Delsarte–Yudin bounds for 33 axes on ℝP¹⁰ with the Gaussian core exp(−6r²)

N = 33 undirected axes in ℝ¹¹ act as classical particles. Two at an angle θ have the distance r = sin θ. The energy E sums exp(−6r²) over all 528 pairs, and E₀ is its minimum.

Bounds are rounded outwards (lower ones down, upper ones up). Gaps come from the printed bounds.

With t = cos²θ, a pair has f(t) = exp(6t − 6). The zonal polynomials of ℝP¹⁰ are P₁ = (11t − 1)/10, P₂ = (65t² − 26t + 1)/40, P₃ = (323t³ − 255t² + 45t − 1)/112, P₄ = (7429t⁴ − 9044t³ + 3230t² − 340t + 5)/1280, … By the addition theorem, each structure factor S_k = 1 + (2/33) Σ_pairs P_k(t) is a sum of squares. For h = Σ c_k P_k,
E = 544.5 c₀ − 16.5 h(1) + Σ_pairs (f − h) + 16.5 Σ_(k≥1) c_k S_k,
so E₀ ≥ 544.5 c₀ − 16.5 h(1) if h ≤ f and c₁, c₂, … ≥ 0.

Where should h touch f? The uniform moments are ⟨t^j⟩ = 1/11, 3/143, … If S₁ to S_m vanished, a particle's 32 partners would have Σ t^j = 33⟨t^j⟩ − 1 = 2, −4/13, … up to j = m. Rule m, the Gauss or Radau quadrature for these sums, puts w partners at each root t of a polynomial. As f's derivatives are nonnegative, its Hermite interpolant there is an h ≤ f. Each has c_k ≥ 0, and proves E₀ ≥ 16.5 Σ w f. The last column is the rule's own 1 + Σ w P_(m+1)(t), which no real configuration can make negative. All entries are calculated from the unrounded t and w.
m | polynomial | t (w) | f(t) | lower bound | S_(m+1)
1 | 16t − 1 | 1/16 (32) | 0.003607 | 1.9042 | 0.70
At m = 2, the rule has a root outside (0, 1). Rule 1 has S₃ = 1.3, S₄ = 0.86, S₅ = 1.1, S₆ = 0.98, S₇ = 1.0, and nothing negative up to k = 12, so by duality those degrees add nothing.

The tangent at t = 0.06 is, to 7 decimals,
h = 0.0035529 + 0.0213172(t − 0.06)
= 0.0022738 + 0.0213172t
= 0.0042118 + 0.0193793 P₁.
Here f − h = (t − 0.06)² f⁽²⁾(ξ)/2 ≥ 0, h(1) = 0.023591 and E₀ ≥ 1.904.

The best of 1000 numerical descents has, numerically, 12 kinds of site, with t from 2×10⁻⁵ to 0.109. Its verified energy gives 1.9042 ≤ E₀ ≤ 1.9196. Random positions average 3.278, so the correlation energy (the amount that the upper bound saves) is 1.358. Relative to the correlation energy, the gap is 1.1% at degree 1.

Of the remaining gap of 0.0154, Σ (f − h) supplies 92.4% (all shares are uncertified, and from unrounded values). Here the trial's pairs are assigned to the relaxed optimum's nearest shell in t:
r | partners, relaxed | partners, trial | share of gap
0.968 | 32.0 | 32 | 92.4%
The S_k supply 7.6%. Forbidding P_k at degree 1 adds the last column to the relative gap. A 0 means zero within the solvers' tolerance.
k | c_k | relaxed S_k | trial S_k | share of gap | loss
1 | 0.0197 | 0 | 0.0036 | 7.6% | 44%

No slack term can exceed the gap, so a ground state has every r ≥ 0.77 (by interval bounds on the last f − h; the trial's least is 0.944) and S₁ ≤ 0.0154/(16.5c₁) ≤ 0.048.